Weighted clusters for the transverse-field Ising ferromagnet on the J₁–J₂ diamond lattice, J = (−1, −0.4), h = 5

Spins 1/2 with Pauli matrices X, Y, Z sit on the infinite J₁–J₂ diamond lattice. Its 3D cell has two sites (A1, A2), and A2(1,0,0) is A2 shifted by (1,0,0) cells. Each cell's 16 bonds form two symmetry classes:
class 1, J₁ = −1: A1–A2, A1–A2(1,0,0), A1–A2(0,1,0), A1–A2(0,0,−1) (first neighbours, making a connected net)
class 2, J₂ = −0.4: A1–A1(1,0,0), A1–A1(0,1,0), A1–A1(0,0,1), A1–A1(1,−1,0), A1–A1(1,0,1), A1–A1(0,1,1), A2–A2(1,0,0), A2–A2(0,1,0), A2–A2(0,0,1), A2–A2(1,−1,0), A2–A2(1,0,1), A2–A2(0,1,1) (second neighbours, making separate nets)
H = Σ J ZᵢZⱼ − h Σ Xᵢ counts each bond once, with h = 5. Bound the ground-state energy per site, e.

Bounds are rounded outwards (lower ones down, upper ones up). Gaps and percentages come from the printed numbers.

Let z₁, z₂ be the means of ⟨ZZ⟩ over each class and x that of ⟨X⟩ over the sites. Then e = −2z₁ − 2.4 z₂ − 5x. A site's X term anticommutes with its half of its bonds, of norm 4.4. Their squares add, so e ≥ −√(5² + 4.4²) ≥ −6.6604.

Any state bounds e from above. These repeat a unit along the given cell vectors, perhaps with commuting or disjoint gates on top, so that interval arithmetic can evaluate them on the infinite lattice.
optimized unit | repeated by | e ≤
two unentangled spins | (1,0,0) (0,1,0) (0,0,1) | −5.8204
two spins with 16 commuting gates exp(−iθSᶻSᶻ), one a bond, in local axes | (1,0,0) (0,1,0) (0,0,1) | −5.8307
one 16-site cluster | (2,0,0) (1,0,2) (1,−2,0) | −5.8259
one 16-site cluster joined by four 4-site gates | (2,0,0) (1,0,2) (1,−2,0) | −5.8288

For Anderson's cluster bound, spread one cell's total couplings, −4 for z₁, −4.8 for z₂ and −10 for x, over the matching terms in a cluster, to make an operator W. Averaged over its symmetry copies, ⟨W⟩ = 2e in the ground state, so e ≥ λ/2 for its lowest eigenvalue λ. The weights can be tuned, and other terms added with weights that cancel over equivalent places, since neither changes that average. These are six of 50 clusters tried with tuned weights, each the best trade-off of bound and simplicity in its size range, except V, picked as a weaker contrast:
I, A1 with four of its 16 neighbours: A1, A2, A2(1,0,0), A2(0,1,0), A2(0,0,−1)
II, A1 with six of its 16 neighbours: A1, A2(1,0,0), A2(0,1,0), A2(0,0,−1), A1(1,0,0), A1(0,1,0), A1(0,0,−1)
III, a triangle with six of its 30 neighbours: A1, A2, A1(0,0,1), A1(−1,0,0), A1(0,−1,0), A2(1,0,0), A2(0,1,0), A2(1,0,1), A2(0,1,1)
IV, A1 with ten of its 16 neighbours: A1, A2, A2(1,0,0), A2(0,1,0), A2(0,0,−1), A1(1,−1,0), A1(−1,1,0), A1(1,0,1), A1(−1,0,−1), A1(0,1,1), A1(0,−1,−1)
V, a class-2 triangle with seven of its 32 neighbours and one further site: A1, A1(1,0,0), A1(1,0,1), A2(1,0,0), A1(0,1,0), A1(0,1,1), A1(1,1,1), A1(0,2,1), A1(0,0,1), A1(0,0,−1), A1(2,0,1)
VI, a triangle with ten of its 30 neighbours: A1, A2, A1(0,0,1), A1(−1,0,0), A1(0,−1,0), A2(0,0,1), A2(0,0,−1), A2(1,−1,0), A2(−1,1,0), A2(1,0,0), A2(0,1,0), A2(1,0,1), A2(0,1,1)

The table has certified lower bounds on e, with the number of free weights in brackets. The gap is from a row's best bound to the best trial state's energy, relative to that energy's magnitude, 5.8307.
cluster | sites | bonds by class | equal weights | tuned weights | added pair terms | added three-site terms | gap | seconds
I | 5 | 4+6 | −6.0232 | −6.0194 (1) | none free | none free | 3.2% | <0.1
II | 7 | 6+9 | −5.9601 | −5.9213 (5) | −5.9197 (11) | −5.9196 (37) | 1.5% | 0.3
III | 9 | 8+14 | −5.9693 | −5.8775 (10) | −5.8750 (27) | −5.8746 (128) | 0.75% | 6
IV | 11 | 10+18 | −5.9743 | −5.8569 (9) | −5.8535 (24) | −5.8530 (123) | 0.38% | 43
V | 11 | 3+24 | −6.3053 | −5.8867 (9) | −5.8696 (31) | −5.8654 (163) | 0.60% | 45
VI | 13 | 12+26 | −5.9660 | −5.8472 (18) | −5.8432 (68) | not run | 0.21% | 49
On VI, tuned weights close 88% of the gap from −5.9660 and added pair terms 3.0%.

Number the sites of IV from 1 to 11. Each row's terms share its weight evenly.
for | terms | equal weight | mean in a ground state of that W | tuned weight
z₁ | 1–2 | −0.4 | 0.676 | −0.8
z₁ | 1–3, 1–4, 1–5 | −1.2 | 0.767 | −2.7
z₁ | 3–6, 3–8, 4–7, 4–10, 5–9, 5–11 | −2.4 | 0.608 | −0.5
z₂ | 1–6, 1–7, 1–8, 1–9, 1–10, 1–11 | −1.6 | 0.639 | −4.4
z₂ | 2–3, 2–4, 2–5 | −0.8 | 0.624 | −0.2
z₂ | 3–4, 3–5, 4–5 | −0.8 | 0.702 | −0.2
z₂ | 6–8, 7–10, 9–11 | −0.8 | 0.517 | 0
z₂ | 6–11, 7–9, 8–10 | −0.8 | 0.511 | 0
x | 1 | −10/11 | 0.406 | −4.6
x | 2 | −10/11 | 0.685 | −0.6
x | 3, 4, 5 | −30/11 | 0.547 | −2.1
x | 6, 7, 8, 9, 10, 11 | −60/11 | 0.717 | −2.7
Equal weights let x be 0.406 on site 1 but 0.717 on the equivalent site 6. Tuning gives these two terms the weights −4.6 and −0.45, and both means become 0.608 in a mixture of the tuned W's lowest states. With these rounded weights, interval Cholesky factorization proves W ≥ −11.7146, so e ≥ −5.8573. The table's −5.8569 comes from a separate certificate, with the weights tuned to seven decimals.

That optimum still tells apart operators that the lattice makes equivalent. Added terms equalize the set below, the best of up to four tried, using four of the 15 further free weights.
added terms | mean beforehand | weight
Y₁Y₆, Y₁Y₈, Y₁Y₁₀, Y₁Y₇, Y₁Y₉, Y₁Y₁₁ | −0.041 | −1.22
Y₂Y₃, Y₂Y₄, Y₂Y₅ | −0.032 | 0.22
Y₃Y₄, Y₃Y₅, Y₄Y₅ | −0.034 | 0.2
Y₆Y₈, Y₇Y₁₀, Y₉Y₁₁ | −0.030 | 0.39
Y₇Y₉, Y₈Y₁₀, Y₆Y₁₁ | −0.030 | 0.41
The twelve earlier weights are now −0.96, −2.92, −0.12, −7.83, 0.55, 0.48, 0.98, 1.02, −6.87, −0.21, −0.79, −2.13. With this rounding, W ≥ −11.7078, so e ≥ −5.8539, a gain of 0.0034. The table's −5.8535 comes from a separate certificate, with all 24 free weights tuned to seven decimals.

The best lower bound is the table's entry for VI with added pair terms, whose certificate isn't printed. So −5.8432 ≤ e ≤ −5.8307, which is 0.0103 to 0.0228 below the unentangled state's −5.8204. Quantum Monte Carlo on 1024 sites at temperature 1/10 gives an uncertified −5.8295 ± 0.0018, which is 0.0012 above the upper bound, but within its error of it.
uncertified mean | optimum of cluster VI | best trial state | difference × coefficient in e
z₁ | 0.6526 | 0.6724 | −0.0396
z₂ | 0.6497 | 0.6677 | −0.0432
x | 0.5957 | 0.5767 | 0.0950
The last column adds up to 0.0122, which differs from cluster VI's gap of 0.0125 as its optimum's means are only approximate.

Retuning cluster IV, without added terms, at other values of h gives these bounds, beside its uncertified means:
h | e ≥ | z₁ | z₂ | x
2 | −4.6279 | 0.95 | 0.95 | 0.23
3 | −4.9145 | 0.88 | 0.88 | 0.35
4 | −5.3204 | 0.78 | 0.78 | 0.47
6 | −6.5416 | 0.45 | 0.45 | 0.76
7 | −7.3618 | 0.29 | 0.28 | 0.87
9 | −9.2068 | 0.14 | 0.14 | 0.95
Used as a trial state at another h, the original ground state has energy e + (−x)(h − 5), which can't be below that row's bound. Since e ≤ −5.8307, h = 6 gives x ≤ (−6.5416 + 5.8307)/(−1) ≤ 0.711 and h = 4 gives x ≥ (−5.3204 + 5.8307)/1 ≥ 0.510.